A lower bound worked in full for H₂AsO with As–O at 2.9 Å, (5e, 4o)

The model geometry is Cs, with these bond lengths in Å: As–O 1.68; each As–H 1.53. Angles: H1–As–H2 99°, H1–As–O 107°. From there As–O is set to 2.9 Å, the pieces moving rigidly. H is the Coulomb Hamiltonian of 5 electrons in the 4 natural orbitals of a ²A′ CASSCF/def2-SVP solution, with 19 inner orbitals (14 a′, 5 a″) kept full.

Orbitals (Cs labels; main atomic weights):
1 (a″): π*(As–O); O 2p 82%, H 1s 11%
2 (a′): σ(As–O); O 2p 55%, As 4p 45%
3 (a′): O 2p
4 (a′): σ*(As–O); As 4p 55%, O 2p 44%

With E_pq = Σ_σ a†_pσ a_qσ, and leaving out the constant energy of the nuclei and inner orbitals, H = Σ h_pq E_pq + ½ Σ (pq|rs)(E_pq E_rs − δ_qr E_ps). The integrals below, rounded to whole millihartrees (mEh), define this finite model, whose lower bounds say nothing about the continuum. Those not related to them by permutation symmetry are zero.
h₁₁ = −2564, h₂₂ = −2075, h₃₃ = −2803, h₄₄ = −1911, h₂₃ = −4, h₂₄ = −816, h₃₄ = 1
(11|11) = 588, (22|22) = 413, (33|33) = 827, (44|44) = 406, (11|22) = 429, (11|33) = 622, (11|44) = 413, (22|33) = 482, (22|44) = 405, (33|44) = 458
(12|12) = 18, (13|13) = 33, (14|14) = 18, (23|23) = 22, (24|24) = 203, (34|34) = 20
(11|23) = 1, (11|24) = 203, (12|14) = 15, (22|23) = 1, (22|24) = 121, (23|24) = 1, (23|33) = 1, (23|34) = 21, (24|33) = 276, (24|44) = 99, (33|34) = −1

Enclose its lowest doublet energy E by a trial state and a certificate short enough to check.

Energy bounds are rounded outwards (lower ones down, upper ones up), and floors on eigenvalues and the certificate's constant are rounded down. Gaps come from the printed energies.

The determinant Φ with occupations |2210⟩ has E₀ = 2h₁₁ + 2h₂₂ + h₃₃ + (11|11) + (22|22) + 4(11|22) + 2(11|33) + 2(22|33) − 2(12|12) − (13|13) − (23|23) = −7247. These orthogonal functions have its spin:
E₄₂²Φ/2, with coupling to Φ (24|24) = 203, lies −2h₂₂ + 2h₄₄ − (22|22) + (44|44) − 4(11|22) + 4(11|44) − 2(22|33) + 2(33|44) + 2(12|12) − 2(14|14) + (23|23) − (34|34) = 211 above it
E₃₂E₄₃Φ, with squared norm 2 and coupling to Φ −h₂₄ − 2(11|24) + (12|14) − (22|24) + 2(23|34) − (24|33) = 70
On Φ and these, H − E₀ has the lower triangle [0; 203, 211; 70, 29, 65]. The coefficients 1, −0.58, −0.16 give E ≤ −7247 − 179.8532/1.3876 ≤ −7376.61. Full CI, which is numerically exact, gives E ≤ −7386.160, so the correlation energy E₀ − E is 139.160 mEh.

On 5 electrons, H is a sum over pairs of K = (h + h′)/4 + v, where h and h′ act on the pair's two electrons and v is their repulsion. A doublet has on average 4 singlet and 6 triplet pairs. Each costs at least K's lowest eigenvalue for its spin (the D condition). The normalized pair 11 has 2×(−2564)/4 + 588 = −694.0, and 12 has (−2564 − 2075)/4 + 429 ± 18. Here are K's blocks, as rounded lower triangles, each with a floor on its eigenvalues that was proved by exact elimination.
Singlet 11, 22, 23, 24, 33, 34, 44: [−694.0; 18.0, −624.5; 0, 0, −715.5; 21.2, −117.4, 1.3, −388.5; 33.0, 22.0, 0, 29.7, −574.5; 0, 1.4, 93.0, −1.0, −1.1, −700.5; 18.0, 203.0, 0, −148.5, 20.0, 0.4, −549.5] ≥ −801.4
Singlet 12, 13, 14: [−712.8; 0, −686.8; 14.0, 0.3, −687.8] ≥ −719.1
Triplet 12, 13, 14: [−748.8; 0, −752.8; −16.0, 0.3, −723.8] ≥ −756.7
Triplet 23, 24, 34: [−759.5; −0.8, −794.5; −51.0, −1.0, −740.5] ≥ −802.1
So E ≥ −4×801.4 − 6×802.1 = −8018.2, a gap of 454% of the correlation energy.

Holes give the Q condition. The full shell has the Fock elements F₁₁ = −2564 + 588 + 2×429 − 18 + 2×622 − 33 + 2×413 − 18 = 883, F₂₂ = −2075 + 413 + 2×429 − 18 + 2×482 − 22 + 2×405 − 203 = 727, F₃₃ = −2803 + 827 + 2×622 − 33 + 2×482 − 22 + 2×458 − 20 = 1073, F₄₄ = −1911 + 406 + 2×413 − 18 + 2×405 − 203 + 2×458 − 20 = 806, F₂₄ = 326 and F₃₄ = −1, and the energy tr(h + F) = −5864. Its 3 holes have −F for h and the same repulsion, and form 1.5 singlet and 1.5 triplet pairs.
Singlet 11, 22, 23, 24, 33, 34, 44: [−295.0; 18.0, −314.0; 0, 1.4, −396.0; 21.2, −59.4, 1.5, −158.5; 33.0, 22.0, 1.4, 29.7, −246.0; 0, 1.4, 134.0, 0, −0.7, −461.5; 18.0, 203.0, 0, −90.5, 20.0, 0.7, −400.0] ≥ −567.6
Singlet 12, 13, 14: [−358.0; 1.0, −323.0; 55.0, 0.5, −413.5] ≥ −447.4
Triplet 12, 13, 14: [−394.0; 1.0, −389.0; 25.0, 0.5, −449.5] ≥ −459.2
Triplet 23, 24, 34: [−440.0; −0.5, −564.5; −92.0, 0, −501.5] ≥ −567.8
So E ≥ −5864 − 1.5×567.6 − 1.5×567.8 = −7567.1, a gap of 130%.

Subtracting squares first does better. Let γ_pq = ⟨E_pq⟩ and Γ_pq,rs = Σ_στ ⟨a†_pσ a†_qτ a_sτ a_rσ⟩ = Γ_qp,sr = Γ_rs,pq in a real state, so that ⟨H⟩ = Σ h_pq γ_pq + ½ Σ (pr|qs) Γ_pq,rs. ‖B‖² is ⟨B†B⟩ summed over any spin components, and P†_pq = a†_p↑a†_q↓ + a†_q↑a†_p↓ (one term if p = q).
s₁ = ‖E₂₄ + 0.83E₃₃ + 0.7E₄₂ − 0.79‖² = 0.6241 + 0.49γ₂₂ − 0.6225γ₃₃ + γ₄₄ − 2.686γ₂₄ + 1.49Γ₂₄,₄₂ + 0.6889Γ₃₃,₃₃ + 1.4Γ₂₂,₄₄ + 2.822Γ₂₃,₄₃
s₂ = ‖P†₂₄ − 0.34P†₂₂‖² = 2.1156 − 1.1156γ₂₂ − γ₄₄ + 0.68γ₂₄ + 0.0578Γ₂₂,₂₂ + Γ₂₄,₂₄ + Γ₂₄,₄₂ − 0.68Γ₂₂,₂₄
s₃ = ‖P†₃₃ + 0.3P†₁₁‖² = 1.09 − 0.09γ₁₁ − γ₃₃ + 0.045Γ₁₁,₁₁ + 0.5Γ₃₃,₃₃ + 0.3Γ₁₁,₃₃
s₄ = ‖P†₂₂ + 0.73P†₄₄ + 0.56P†₁₁‖² = 1.8465 − 0.3136γ₁₁ − γ₂₂ − 0.5329γ₄₄ + 0.1568Γ₁₁,₁₁ + 0.5Γ₂₂,₂₂ + 0.26645Γ₄₄,₄₄ + 0.56Γ₁₁,₂₂ + 0.4088Γ₁₁,₄₄ + 0.73Γ₂₂,₄₄
s₅ = ‖P†₁₂ + P†₁₄‖² = 4 − 2γ₁₁ − γ₂₂ − γ₄₄ − 2γ₂₄ + Γ₁₂,₁₂ + Γ₁₂,₂₁ + Γ₁₄,₁₄ + Γ₁₄,₄₁ + 2Γ₁₂,₁₄ + 2Γ₁₂,₄₁
s₆ = ‖P†₁₃‖² = 2 − γ₁₁ − γ₃₃ + Γ₁₃,₁₃ + Γ₁₃,₃₁
s₇ = ‖E₃₄ + 0.69E₂₃ + 0.54E₃₂‖² = 0.2916γ₂₂ + 0.4761γ₃₃ + γ₄₄ + 1.08γ₂₄ + 0.7677Γ₂₃,₃₂ + Γ₃₄,₄₃ + 0.7452Γ₂₂,₃₃ + 1.08Γ₂₃,₃₄ + 1.38Γ₂₄,₃₃
s₈ = ‖P†₁₁ − 0.46P†₂₂ − 0.13P†₄₄‖² = 1.2285 − γ₁₁ − 0.2116γ₂₂ − 0.0169γ₄₄ + 0.5Γ₁₁,₁₁ + 0.1058Γ₂₂,₂₂ + 0.00845Γ₄₄,₄₄ − 0.46Γ₁₁,₂₂ − 0.13Γ₁₁,₄₄ + 0.0598Γ₂₂,₄₄
s₉ = ‖P†₁₂ − P†₁₄‖² = 4 − 2γ₁₁ − γ₂₂ − γ₄₄ + 2γ₂₄ + Γ₁₂,₁₂ + Γ₁₂,₂₁ + Γ₁₄,₁₄ + Γ₁₄,₄₁ − 2Γ₁₂,₁₄ − 2Γ₁₂,₄₁

In ⟨H⟩ − 56s₁ − 43.4s₂ − 82.8s₃ − 82s₄ − 20.9s₅ − 41.9s₆ − 22s₇ − 44s₈ − 6s₉, these coefficients change:
constant: −0.6241×56 − 2.1156×43.4 − 1.09×82.8 − 1.8465×82 − 4×20.9 − 2×41.9 − 1.2285×44 − 4×6 ≥ −613.89
γ₁₁: −2564 + 0.09×82.8 + 0.3136×82 + 2×20.9 + 41.9 + 44 + 2×6 ≈ −2391.13
γ₂₂: −2075 − 0.49×56 + 1.1156×43.4 + 82 + 20.9 − 0.2916×22 + 0.2116×44 + 6 ≈ −1942.23
γ₃₃: −2803 + 0.6225×56 + 82.8 + 41.9 − 0.4761×22 ≈ −2653.91
γ₄₄: −1911 − 56 + 43.4 + 0.5329×82 + 20.9 − 22 + 0.0169×44 + 6 ≈ −1874.26
γ₂₄: −1632 + 2.686×56 − 0.68×43.4 + 2×20.9 − 1.08×22 − 2×6 ≈ −1505.06
Γ₁₁,₁₁: 294 − 0.045×82.8 − 0.1568×82 − 0.5×44 ≈ 255.42
Γ₁₂,₁₂: 429 − 20.9 − 6 = 402.1
Γ₁₂,₂₁: 18 − 20.9 − 6 = −8.9
Γ₁₃,₁₃: 622 − 41.9 = 580.1
Γ₁₃,₃₁: 33 − 41.9 = −8.9
Γ₁₄,₁₄: 413 − 20.9 − 6 = 386.1
Γ₁₄,₄₁: 18 − 20.9 − 6 = −8.9
Γ₂₂,₂₂: 206.5 − 0.0578×43.4 − 0.5×82 − 0.1058×44 ≈ 158.34
Γ₂₃,₃₂: 22 − 0.7677×22 ≈ 5.11
Γ₂₄,₂₄: 405 − 43.4 = 361.6
Γ₂₄,₄₂: 203 − 1.49×56 − 43.4 = 76.16
Γ₃₃,₃₃: 413.5 − 0.6889×56 − 0.5×82.8 ≈ 333.52
Γ₃₄,₄₃: 20 − 22 = −2
Γ₄₄,₄₄: 203 − 0.26645×82 − 0.00845×44 ≈ 180.78
Γ₁₁,₂₂: 18 − 0.56×82 + 0.46×44 = −7.68
Γ₁₁,₃₃: 33 − 0.3×82.8 = 8.16
Γ₁₁,₄₄: 18 − 0.4088×82 + 0.13×44 ≈ −9.8
Γ₁₂,₁₄: 406 − 2×20.9 + 2×6 = 376.2
Γ₁₂,₄₁: 30 − 2×20.9 + 2×6 = 0.2
Γ₂₂,₂₄: 242 + 0.68×43.4 ≈ 271.51
Γ₂₂,₃₃: 22 − 0.7452×22 ≈ 5.61
Γ₂₂,₄₄: 203 − 1.4×56 − 0.73×82 − 0.0598×44 ≈ 62.11
Γ₂₃,₃₄: 42 − 1.08×22 = 18.24
Γ₂₃,₄₃: 552 − 2.822×56 ≈ 393.97
Γ₂₄,₃₃: 42 − 1.38×22 = 11.64
Sharing each, unrounded, among its equal moments gives new integrals, and a new K.
Singlet 11, 22, 23, 24, 33, 34, 44: [−684.73; −7.68, −654.44; 0, 0, −661.92; 21.21, −74.07, 1.25, −516.36; 8.16, 5.61, 0, 8.23, −659.91; 0, 1.41, 17.97, −1.00, −1.06, −676.04; −9.80, 62.11, 0, −126.05, 20.00, 0.35, −575.57] ≥ −690.16
Singlet 12, 13, 14: [−690.14; 0, −690.06; 0.07, 0.25, −689.15] ≥ −690.16
Triplet 12, 13, 14: [−672.34; 0, −672.26; −0.13, 0.25, −671.35] ≥ −672.38
Triplet 23, 24, 34: [−672.15; −0.75, −668.68; 0.27, −1.00, −672.04] ≥ −672.38
So E ≥ −613.89 − 4×690.16 − 6×672.38 = −7408.81, a gap of 16%, and with the short trial state −7408.81 ≤ E ≤ −7376.61.

What each square buys, with the weights optimized afresh each time:
square | E ≥ with those up to it | E ≥ with all but it
s₁ | −7577.4 | −7723
s₂ | −7542.4 | −7469.5
s₃ | −7515.7 | −7486.6
s₄ | −7491.1 | −7483.0
s₅ | −7466.8 | −7458.4
s₆ | −7453.2 | −7450.3
s₇ | −7444.4 | −7451.9
s₈ | −7421.6 | −7443.4
s₉ | −7407.8 | −7421.6

A semidefinite program over all squares of aa, a†a† and a†a (DQG) certifies −7389.02 (a gap of 2.1%, in 0.03 s). Adding T1 and T2′, the sums of two squares of cubic operators whose three-electron terms cancel, gives −7386.161 (exact but for rounding).